3 to 7 fermions held together by a Gaussian well in one dimension

N identical fermions move in the one-dimensional continuum at zero total momentum, with H = Σpᵢ²/2m + Σv(rᵢⱼ) over all pairs and v(r) = −4 exp(−r²). Units are ħ = m = 1. All have the same spin. Bound the bottom E of the spectrum for N = 3, 4, 6 and 7.

Bounds are rounded outwards (lower ones down, upper ones up), with each boson energy in the summary rounded up. Gaps come from the printed numbers.

Pairs. At zero total momentum H is the sum over pairs of ap² + v with a = 2/N (Hall–Post), so an even pair is above that operator's lowest even level, and an odd pair above its lowest odd one (0 if there is none). Here every pair is odd.
Stars. H is also half the sum, over each choice of a central particle, of the others moving independently around it in ap² + v with a = 1/(N − 1) (Lévy-Leblond). They must fill its levels by Pauli's rule. Let Fₙ be the sum of the lowest n, and F′ₙ the same for particles that must vanish at the centre, which see each odd level twice. A spin state with n particles then contributes [(N − n)Fₙ + nF′ₙ₋₁]/2.
Upper bounds come from determinants of oscillator orbitals, the lowest being exp(−r²/2s). With Q quanta, their internal kinetic energy is (Q + (1/2)(N − 1))/2s, and their potential energy is a sum of Talmi integrals Iₖ, the means of v in the densities r²ᵏ exp(−r²/2s).

N = 3. At a = 2/3 the even and odd levels are at least −2.619 and −0.494. So E ≥ 3 × (−0.494) ≥ −1.482. At a = 1/2 the lowest states are at or above −2.775, −0.784 and −0.001 (just under the continuum), so E ≥ 1.5 F′₂ = 1.5 × (−1.568) ≥ −2.352. The determinant has Q = 3 and ⟨H⟩ = 2/s + (27/8)I₁ − (9/4)I₂ + (15/8)I₃. At s = 0.988, I₀, I₁, … ≈ −2.319, −0.7791, −0.2618, −0.08797, so ⟨H⟩ ≈ 2.024 − 2.205 and E ≤ −0.181.

N = 4. At a = 1/2 the even and odd levels are at least −2.775 and −0.784. So E ≥ 6 × (−0.784) ≥ −4.71. At a = 1/3 the lowest states are at or above −2.972, −1.208, −0.138 and −0.001 (just under the continuum), so E ≥ 2 F′₃ = 2 × (−2.417) ≥ −4.84. The determinant has Q = 6 and ⟨H⟩ = 3.75/s + (475/64)I₁ − (159/16)I₂ + (465/32)I₃ − (175/16)I₄ + (315/64)I₅. At s = 1.1, I₀, I₁, … ≈ −2.236, −0.6988, −0.2184, −0.06824, −0.02132, −0.006664, so ⟨H⟩ ≈ 3.409 − 3.807 and E ≤ −0.39.

N = 6. At a = 1/3 the even and odd levels are at least −2.972 and −1.208. So E ≥ 15 × (−1.208) ≥ −18.12. At a = 1/5 the lowest states are at or above −3.182, −1.713, −0.617, −0.025 and −0.001 (just under the continuum), so E ≥ 3 F′₅ = 3 × (−3.477) ≥ −10.44. The determinant has Q = 15 and ⟨H⟩ = 8.75/s + ⟨V⟩. At s = 1.38, ⟨H⟩ ≈ 6.341 − 7.226 and E ≤ −0.88.

N = 7. At a = 2/7 the even and odd levels are at least −3.039 and −1.365. So E ≥ 21 × (−1.365) ≥ −28.67. At a = 1/6 the lowest states are at or above −3.247, −1.879, −0.814, −0.131 and −0.001 (just under the continuum), so E ≥ 3.5 F′₆ = 3.5 × (−4.022) ≥ −14.08. The determinant has Q = 21 and ⟨H⟩ = 12/s + ⟨V⟩. At s = 1.54, ⟨H⟩ ≈ 7.792 − 8.928 and E ≤ −1.13.

Summary. The first bound puts every pair in the even level. The gap is between the best lower bound and the upper one, relative to the size of the lower bound.
N | no Pauli rule | parity | stars | upper bound | gap
3 | −7.857 | −1.482 | −2.352 | −0.181 | 88% (parity)
4 | −16.65 | −4.71 | −4.84 | −0.39 | 92% (parity)
6 | −44.58 | −18.12 | −10.44 | −0.88 | 92% (stars)
7 | −63.82 | −28.67 | −14.08 | −1.13 | 92% (stars)
Subtracting the energy of a Gaussian state of as many bosons proves that antisymmetry costs at least −1.482 + 7.822 = 6.340 for N = 3, −4.71 + 16.60 = 11.89 for N = 4, −10.44 + 44.50 = 34.06 for N = 6 and −14.08 + 63.74 = 49.66 for N = 7.